Model of an ion on its first red and second blue sidebands with a Stark term: third level of a sector

A doublet (σz = ±1, σ₊ = σ₋† = |↑⟩⟨↓|) couples to an untruncated oscillator a. In units of a's quantum,
H = a†a + 0.25σz + 0.5σz a†a + 1.5(aσ₊ + a†σ₋) + 0.3(a†²σ₊ + a²σ₋).
Enclose the third-lowest eigenvalue E among the states that H connects to |0,↓⟩ (no quanta).

Bounds are rounded outwards (lower ones down, upper ones up). Gaps come from the printed numbers.

aσ₊ annihilates |0,↓⟩, and a†²σ₊ and a†σ₋ alternately generate |0,↓⟩, |2,↑⟩, |3,↓⟩, |5,↑⟩, |6,↓⟩, …. In this chain d(n) = ⟨n|H|n⟩ and β(n) = ⟨n−1|H|n⟩², counting sites from 0.
|3j,↓⟩: d(2j) = 3j − 0.25 − 0.5(3j) = 1.5j − 0.25, β(2j) = 2.25(3j).
|3j+2,↑⟩: d(2j+1) = (3j+2) + 0.25 + 0.5(3j+2) = 4.5j + 3.25, β(2j+1) = 0.09(3j+2)(3j+1).
Thus d = −0.25, 3.25, 1.25, 7.75, 2.75, 12.25, 4.25, 16.75, … and β = 0, 0.18, 6.75, 1.8, 13.5, 5.04, 20.25, 9.9, ….

For any weight q > 0, a link can lower the energy by at most qψ(n)² + (β/q)ψ(n−1)², by a completed square. So H ≥ diag R, with R(n) = d(n) − q(n) − β(n+1)/q(n+1) and q(0) = 0. For the tail, q(2j) = 0.3(3j) and q(2j+1) = 0.8(3j+2) give
R(2j) = 1.5j − 0.25 − 0.3(3j) − 0.1125(3j+1) = 0.2625j − 0.3625,
R(2j+1) = 4.5j + 3.25 − 0.8(3j+2) − 7.5 = 2.1j − 5.85.
Beyond site 12, R(n) ≥ R(14) = 1.475 ≥ x = 0.293, so there the pivots of H − x, eliminated inwards by p(n) = d(n) − x − β(n+1)/p(n+1), are at least q(n). From q(13) = 16, rounding down:
p(12): 8.457 − 34.2/16 → 6.319
p(11): 25.457 − 40.5/6.319 → 19.047
p(10): 6.957 − 24.48/19.047 → 5.671
p(9): 20.957 − 33.75/5.671 → 15.005
p(8): 5.457 − 16.38/15.005 → 4.365
p(7): 16.457 − 27/4.365 → 10.271
p(6): 3.957 − 9.9/10.271 → 2.993
p(5): 11.957 − 20.25/2.993 → 5.191
p(4): 2.457 − 5.04/5.191 → 1.486
p(3): 7.457 − 13.5/1.486 → −1.628
p(2): 0.957 + 1.8/1.628 → 2.062
p(1): 2.957 − 6.75/2.062 → −0.317
p(0): −0.543 + 0.18/0.317 → 0.024
With two negative pivots, Sylvester's law of inertia allows at most two levels below x, so E ≥ 0.293.

Cutting the chain after site 12 can only raise each level (Ritz). At x = 0.295, rounding up:
p(12): 8.455 → 8.455
p(11): 25.455 − 40.5/8.455 → 20.665
p(10): 6.955 − 24.48/20.665 → 5.771
p(9): 20.955 − 33.75/5.771 → 15.107
p(8): 5.455 − 16.38/15.107 → 4.371
p(7): 16.455 − 27/4.371 → 10.278
p(6): 3.955 − 9.9/10.278 → 2.992
p(5): 11.955 − 20.25/2.992 → 5.187
p(4): 2.455 − 5.04/5.187 → 1.484
p(3): 7.455 − 13.5/1.484 → −1.642
p(2): 0.955 + 1.8/1.642 → 2.052
p(1): 2.955 − 6.75/2.052 → −0.334
p(0): −0.545 + 0.18/0.334 → −0.006
Three are negative, so E < 0.295.

Likewise, with more digits and enough sites to converge, for levels 1 to 4:
level | uncoupled | lower | upper
1 | −0.25 | −0.9093 | −0.9092
2 | 1.25 | −0.2288 | −0.2287
3 | 2.75 | 0.2942 | 0.2943
4 | 3.25 | 1.4700 | 1.4701
Levels 2 and 3 stay at least 0.522 apart.

Levels 2 to 4 have the mean spacing D ≈ 0.849. Each row is a separate certificate, whose pivots keep more digits than the worked ones.
last site kept | lower (pivots) | upper (chain cut there) | gap/D | time
2 | −3.75 (tail) | 5.06 | 10 | 4 ms
4 | −1.65 (tail) | 0.96 | 3.1 | 4 ms
7 | 0.266 | 0.353 | 0.10 | 4 ms
10 | 0.2930 | 0.2959 | 0.0034 | 4 ms
13 | 0.294204 | 0.294239 | 4.1e-5 | 5 ms
17 | 0.294215552 | 0.294215592 | 4.7e-8 | 5 ms
(tail): set by the least R further out.

The uncertified eigenvector's largest weights are 42% on |6,↓⟩, 18% on |9,↓⟩ and 10% on |3,↓⟩, with ⟨a†a⟩ ≈ 6.08 and ⟨σz⟩ ≈ −0.538.